Glauber dynamics of the Ising model with mixed couplings in a field on the ruby lattice 3.4.6.4

Every site of the ruby lattice 3.4.6.4 (each site has 2 hexagon bonds and 2 triangle bonds) has a spin + or −. A configuration's weight has a factor 6/5 per hexagon bond with equal spins, 3/5 per triangle bond with equal spins and 5 per +. At rate 1 each site is redrawn given the rest. Bound the generator's least nonzero decay rate Δ, for all large periodic systems whose sides are multiples of 6 cells.

All bounds and ranges are rounded outwards (lower limits down, upper ones up). The percentage width comes from the printed bounds.

Dobrushin's bound. A one-site difference between two coupled copies heals at rate 1. It spreads to a neighbour no faster than its influence, the total variation by which it changes that neighbour's law. So Δ ≥ 1 − Σ influence. Throughout, outside neighbours are treated as independent, even if shared or adjacent, which only adds cases. A site's law, as one neighbour (the partner) changes, with one row for each value of its odds:
other neighbours | odds +:− without the partner | P(+) if the partner is +, − | influence (decimals rounded up)
hexagon bond:
hexagon +, triangle ++ | 54:25 | 324/449, 9/14 | 495/6286
hexagon +, triangle +− | 6:1 | 36/41, 5/6 | 11/246
hexagon +, triangle −− | 50:3 | 20/21, 125/134 | 55/2814
hexagon −, triangle ++ | 3:2 | 9/14, 5/9 | 11/126
hexagon −, triangle +− | 25:6 | 5/6, 125/161 | 55/966
hexagon −, triangle −− | 625:54 | 125/134, 3125/3449 | 0.0268
triangle bond:
hexagon ++, triangle + | 108:25 | 324/449, 36/41 | 0.1565
hexagon ++, triangle − | 12:1 | 36/41, 20/21 | 64/861
hexagon +−, triangle + | 3:1 | 9/14, 5/6 | 4/21
hexagon +−, triangle − | 25:3 | 5/6, 125/134 | 20/201
hexagon −−, triangle + | 25:12 | 5/9, 125/161 | 320/1449
hexagon −−, triangle − | 625:108 | 125/161, 3125/3449 | 0.1297
With the largest influences rounded up, 1 − (2·11/126 + 2·0.2209) gives Δ ≥ 0.383.

Pairs. Minus the generator is a sum H of projectors hₓ = 1 − (conditional average over site x), which commute unless adjacent, so H² ≥ H + Σ{h,h′} over bonds. Also {h,h′} ≥ −c(h + h′), with c the two sites' maximal correlation given the rest. The largest distinct values:
bond | their odds without each other | joint weights | c²
hexagon | 3:2, 3:2 | [[9,5], [5,4]] | 11²/(14·9·14·9) = 121/15876
triangle | 25:12, 25:12 | [[625,500], [500,144]] | 160000²/(1125·644·1125·644) = 0.04877
So the largest c on each bond equals the largest influence, and this gains nothing on Dobrushin.

The coefficient of h may depend on the other sites, which h leaves alone. An exact check shows {h,h′} + ah + a′h′ ≥ 0 with these a, listed by the site's odds without its partner, for partner +, −:
hexagon bond: 54:25 → 0.1, 0.04; 625:54 → 0.07, −0.03; 6:1 → 0.07, 0.01; 50:3 → 0.07, −0.04; 25:6 → 0.07, 0.03; 3:2 → 0.12, 0.05
triangle bond: 108:25 → 0.14, 0.28; 625:108 → 0.12, 0.28; 12:1 → 0.07, 0.18; 25:3 → 0.09, 0.23; 25:12 → 0.19, 0.31; 3:1 → 0.16, 0.32
Over its bonds, a site's a add up, for example, to 2·0.1 + 2·0.14 = 0.48 amid hexagon ++, triangle ++; 2·0.07 + 0.28 + 0.07 = 0.49 amid hexagon ++, triangle +−; 0.04 + 0.12 + 2·0.16 = 0.48 amid hexagon +−, triangle ++; 0.01 + 0.07 + 0.09 + 0.32 = 0.49 amid hexagon +−, triangle +−; 2·0.07 + 2·0.18 = 0.5 amid hexagon ++, triangle −−; 0.07 − 0.04 + 2·0.23 = 0.49 amid hexagon +−, triangle −−; 2·0.05 + 2·0.19 = 0.48 amid hexagon −−, triangle ++; 2·0.03 + 0.12 + 0.31 = 0.49 amid hexagon −−, triangle +−. The largest possible sum is 0.5, so Δ ≥ 0.5.

Clusters. A semidefinite program shares the products in H² among the bonds and the connected sets of k sites, so that each set's Σb{h,h′} + Σah is ≥ 0 for every boundary. Then Δ ≥ 1 − Σa, summed over the sets that contain a site.
k | shapes | boundary cases | Δ ≥ (each a constant) | Δ ≥ (each a depends on the neighbours) | unknowns in the latter | seconds
2 | 2 | 42 | 0.383 | 0.528 | 24 | 0.03
3 | 3 | 259 | 0.620 | 0.684 | 100 | 0.4
4 | 7 | 1645 | 0.637 | 0.695 | 273 | 16
Without the positive products of non-neighbours, k = 4 gives 0.688.

Upper bound. Δ ≤ ⟨H²⟩/⟨H⟩ for any test function. Take Σεₓuₓ, with u = 1, −1 on +, − and ε having phases in multiples of π/3 whose differences have mean cosine 1 on hexagon bonds and −1/2 on triangle bonds (averaging over the pattern's symmetric images gives every such bond that mean). With dₓ = hₓuₓ, the ratio is 1 + 2Σ_bonds Re(ε*ε′)⟨dd′⟩/Σ_sites |ε|²⟨d²⟩. Each average lies between its extremes over all boundary conditions of a surrounding patch:
patch | ⟨d²⟩ | ⟨dd′⟩ hexagon | ⟨dd′⟩ triangle | Δ ≤
8 sites (0.02 s) | 0.628 to 0.72 | −0.0493 to −0.036 | 0.093 to 0.119 | 0.771
10 sites (0.02 s) | 0.642 to 0.705 | −0.0487 to −0.0385 | 0.1 to 0.117 | 0.749
14 sites (0.03 s) | 0.672 to 0.694 | −0.047 to −0.0419 | 0.105 to 0.112 | 0.728
20 sites (0.8 s) | 0.677 to 0.688 | −0.0459 to −0.044 | 0.106 to 0.11 | 0.719
Per cell, the last is 1 + (−12·0.044 − 6·0.106)/(6·0.688). So 0.695 ≤ Δ ≤ 0.719, a width of 3.3% of the upper bound.